A parabolic quantum dot with Dresselhaus coupling in a magnetic field

An electron in the continuum plane has H = ½π² + 1.125r² + 1.25(σ_xπ_x − σ_yπ_y) + σ_z, with π = p + 2(−y, x) for a field B = 4, Pauli matrices σ and ħ = m = e = 1. Enclose E, the lowest level with J = L_z − σ_z/2 = −3/2.

Bounds, including intermediate ones, are rounded outwards (lower ones down, upper ones up). Relative gaps and percentages come from the printed numbers.

The Fock–Darwin frequencies are Ω = √(2.25 + 4) = 2.5 and Ω ± B/2 = 4.5 and 0.5. With n₊ and n₋ circular quanta, L_z = n₊ − n₋ and the energy is 2.5 + 4.5n₊ + ½n₋ + σ_z. The coupling raises n₊ while turning ↓ to ↑, with the squared element (1.25·4.5)²(n₊ + 1)/2.5 = (405/32)(n₊ + 1), and raises n₋ while turning ↑ to ↓, with (5/32)(n₋ + 1). The sector is a chain with energies aᵢ and bonds bᵢ from i to i + 1:
i | n₊, n₋, spin | aᵢ | bᵢ²
0 | 0, 1, ↑ | 4 | 0.3125
1 | 0, 2, ↓ | 2.5 | 405/32
2 | 1, 2, ↑ | 9 | 0.46875
3 | 1, 3, ↓ | 7.5 | 25.3125
4 | 2, 3, ↑ | 14 | 0.625
5 | 2, 4, ↓ | 12.5 | 37.96875
6 | 3, 4, ↑ | 19 | 0.78125
7 | 3, 5, ↓ | 17.5 | 50.625

Read as a gauge field, the coupling costs 1.5625, and the diamagnetic inequality gives H ≥ 1.5 − 1.5625 − 1 = −1.0625. Completing a square on each mode instead leaves 2.5 − 1 − 2.8125 for ↓ and 2.5 + 1 − 0.3125 for ↑, so H ≥ −1.3125.

Cutting the chain gives upper bounds. For lower bounds, Cauchy–Schwarz trades each bond b of the tail for shifts −w and −b²/w of its two sites. If the tail then stays above ε, there are at most as many levels below ε as negative pivots dᵢ = aᵢ − ε − bᵢ²/dᵢ₊₁.

Keep 3 sites, with w alternating between 0.12 and 2.6 from b₂ on. Site 3 becomes 7.5 − 2.6 − 0.46875/0.12 ≥ 0.993, and site 4 becomes 14 − 0.12 − 25.3125/2.6 ≥ 4.144. Every two sites these rise by 3.7 and 0.13. At ε = 0.829:
  d₂ = 8.171 − 0.12 ≈ 8.051
  d₁ = 1.671 − (405/32)/8.051 ≈ 0.0990
  d₀ = 3.171 − 0.3125/0.0990 ≈ 0.014
With no negative pivots, E ≥ 0.829. The plain cut at ε = 0.849 has
  d₂ = 8.151
  d₁ = 1.651 − (405/32)/8.151 ≈ 0.09828
  d₀ = 3.151 − 0.3125/0.09828 ≈ −0.029
With one negative pivot, E ≤ 0.849.

Keep 6 sites, with w alternating between 2.6 and 0.056 from b₅ on. Site 6 becomes 19 − 0.056 − 37.96875/2.6 ≥ 4.3406346, and site 7 becomes 17.5 − 2.6 − 0.78125/0.056 ≥ 0.9491071. Every two sites these rise by 0.13 and 2.2. At ε = 0.8326970:
  d₅ = 11.667303 − 2.6 ≈ 9.0673
  d₄ = 13.167303 − 0.625/9.0673 ≈ 13.098374
  d₃ = 6.667303 − 25.3125/13.098374 ≈ 4.7348112
  d₂ = 8.167303 − 0.46875/4.7348112 ≈ 8.06830222
  d₁ = 1.667303 − (405/32)/8.06830222 ≈ 0.098664437
  d₀ = 3.167303 − 0.3125/0.098664437 ≈ 0.0000017
With no negative pivots, E ≥ 0.8326970. The plain cut at ε = 0.8327046 has
  d₅ = 11.6672954
  d₄ = 13.1672954 − 0.625/11.6673 ≈ 13.113727
  d₃ = 6.6672954 − 25.3125/13.113727 ≈ 4.7370661
  d₂ = 8.1672954 − 0.46875/4.7370661 ≈ 8.068341746
  d₁ = 1.6672954 − (405/32)/8.068341746 ≈ 0.098664522
  d₀ = 3.1672954 − 0.3125/0.098664522 ≈ −0.0000032
With one negative pivot, E ≤ 0.8327046.

In exact arithmetic, with gaps relative to the oscillator energy 2.5:
sites | first w | lower | upper | relative gap | seconds
1 | 4.2 | −0.3 | 4.1 | 1.8 | 0.03
2 | 2.6 | −0.2 | 2.4 | 1.0 | 0.04
3 | 0.12 | 0.829 | 0.849 | 0.0080 | 0.04
4 | 2.6 | 0.8301 | 0.8373 | 0.0029 | 0.04
5 | 0.069 | 0.832697 | 0.832731 | 1.4e-5 | 0.04
6 | 2.6 | 0.8326970 | 0.8327046 | 3.0e-6 | 0.04
8 | 2.6 | 0.8326988107 | 0.8326988141 | 1.4e-9 | 0.04

The eigenstate's weights on sites 0 to 5 are about 0.02532, 0.81285, 0.15803, 0.00330, 4.9e-4 and 3.3e-6 (uncertified). They give ⟨σ_z⟩ ≈ −0.632. Second-order perturbation theory from site 1 gives 2.5 − 0.3125/1.5 − (405/32)/6.5 ≈ 0.345, which is below the best lower bound by 20% of 2.5.

The lowest level at six values of J:
J | without the coupling | lower | upper
3/2 | 6 | 3.25337 | 3.25338
1/2 | 1.5 | −0.07409 | −0.07408
−1/2 | 2 | 0.37864 | 0.37865
−3/2 | 2.5 | 0.83269 | 0.83270
−5/2 | 3 | 1.28796 | 1.28797
−7/2 | 3.5 | 1.74435 | 1.74436
Of these, J = 1/2 is the lowest.